Local energies of the spin-1 Ising two-sublattice chain with a field along x and a staggered field along z

Each cell n ∈ ℤ has spins aₙ and bₙ of length 1 (ħ = 1), and

H = Σₙ [−aᶻₙbᶻₙ − bᶻₙaᶻₙ₊₁ − aˣₙ − bˣₙ + 0.5 aᶻₙ − 0.5 bᶻₙ].

Bound the ground-state energy per cell, e, by Barta's inequality with Jastrow functions.

Bounds are rounded outwards (lower ones down, upper ones and ⟨H⟩ up). Gaps come from the printed bounds.

No off-diagonal element in the z basis is positive. The ground state is then nonnegative, so for any ψ > 0, e is an average of the local energy Hψ/ψ per cell over configurations, and at least its minimum. For spins of length s and z component m, put ψ = φ Π √binomial(2s, s + m). A step from m to m ± 1 then contributes s ∓ m in place of a square root. A pattern lists the sites in the order a₁, b₁, a₂, … and repeats. In patterns, +, 0 and − are m = 1, 0 and −1.

For φ = 1 the local energy is −4 on ++, −1.5 on +0, 1 on +−, −2.5 on 0+, −2.75 on +++0 and −3.25 on ++0+, and a search of all patterns finds nothing lower than −4.

For φ = Πₙ u^((aᶻₙ)² + (bᶻₙ)²), lowering aᶻₙ multiplies φ by u^(−2aᶻₙ + 1); lowering bᶻₙ, by u^(−2bᶻₙ + 1) (with the values before the move).

pattern | local energy | at u = 8/5
++ | −2 − 2u⁻¹ | −3.2500
+0 | 0.5 − u⁻¹ − u | −1.7250
+− | 3 − 2u⁻¹ | 1.7500
0+ | −0.5 − u⁻¹ − u | −2.7250
00 | −2u | −3.2000
++0+ | −1.25 − 1.5u⁻¹ − 0.5u | −2.9875

Each piece of the local energy depends on at most two consecutive spins, so a configuration is a path through overlapping words, and the lowest is a cycle. The table shows a few, including the lowest from a search of them all, the pattern ++, so e ≥ −3.25.

For φ = Πₙ u^(aᶻₙ) v^(bᶻₙ) w^((aᶻₙ)² + (bᶻₙ)²) t^(aᶻₙbᶻₙ + bᶻₙaᶻₙ₊₁), lowering aᶻₙ multiplies φ by u⁻¹ w^(−2aᶻₙ + 1) t^(−bᶻₙ₋₁ − bᶻₙ); lowering bᶻₙ, by v⁻¹ w^(−2bᶻₙ + 1) t^(−aᶻₙ − aᶻₙ₊₁).

pattern | local energy | at u = 11/14, v = 14/11, w = 9/7, t = 14/9
++ | −2 − u⁻¹w⁻¹t⁻² − v⁻¹w⁻¹t⁻² | −2.6616
+0 | 0.5 − u⁻¹w⁻¹ − 0.5(v⁻¹wt⁻² + vwt²) | −2.67844
+− | 3 − u⁻¹w⁻¹t² − vw⁻¹t² | −1.7906
0+ | −0.5 − 0.5(u⁻¹wt⁻² + uwt²) − v⁻¹w⁻¹ | −2.6715
00 | −0.5(u⁻¹w + v⁻¹w + vw + uw) | −2.6466
0− | 0.5 − 0.5(u⁻¹wt² + uwt⁻²) − vw⁻¹ | −2.67844
−0 | −0.5 − 0.5(v⁻¹wt² + vwt⁻²) − uw⁻¹ | −2.6715

With words of three spins, the search finds no cycle below the pattern +0, so e ≥ −2.6785.

A matrix-product state of bond dimension 16 gives e ≤ −2.539. Each row below optimizes one factor for every product of z components of its type. Distances count places in the order above. The factors printed above were simplified, so a row of the same type can do better. A gap is the distance to −2.539 as a fraction of |e| ≈ 2.539.

products | factors | e ≥ | gap | some lowest patterns | ⟨H⟩ in ψ | time
one site | 4 | −3.237 | 27% | ++, 00, −− | −1.788 | 0.01 s
pairs, distance ≤ 1 | 6 | −2.666 | 5.0% | ++, +0, 0+ | −2.400 | 0.02 s
pairs, distance ≤ 2 | 8 | −2.629 | 3.5% | ++, 0+, −0 | −2.433 | 0.02 s
pairs, distance ≤ 3 | 10 | −2.624 | 3.3% | ++, −−, ++0+ | −2.441 | 0.05 s
pairs, distance ≤ 4 | 12 | −2.616 | 3.0% | ++, −−, ++0+ | not computed | 0.4 s
degree ≤ 4, distance ≤ 1 | 12 | −2.649 | 4.3% | ++, +0, +− | −2.420 | 0.04 s
degree ≤ 4, distance ≤ 2 | 28 | −2.573 | 1.3% | ++, 0+, 00 | −2.466 | 0.2 s

So local energies and that state give −2.573 ≤ e ≤ −2.539. The lower bound comes from the optimized factors of the row “degree ≤ 4, distance ≤ 2”, by a separate certificate that is not printed. For comparison, locally translation-invariant density matrices on four spins give e ≥ −2.554 (0.07 s), a gap of 0.015, which is 2.3 times narrower than the 0.034 of local energies. Altogether, with those density matrices, −2.554 ≤ e ≤ −2.539.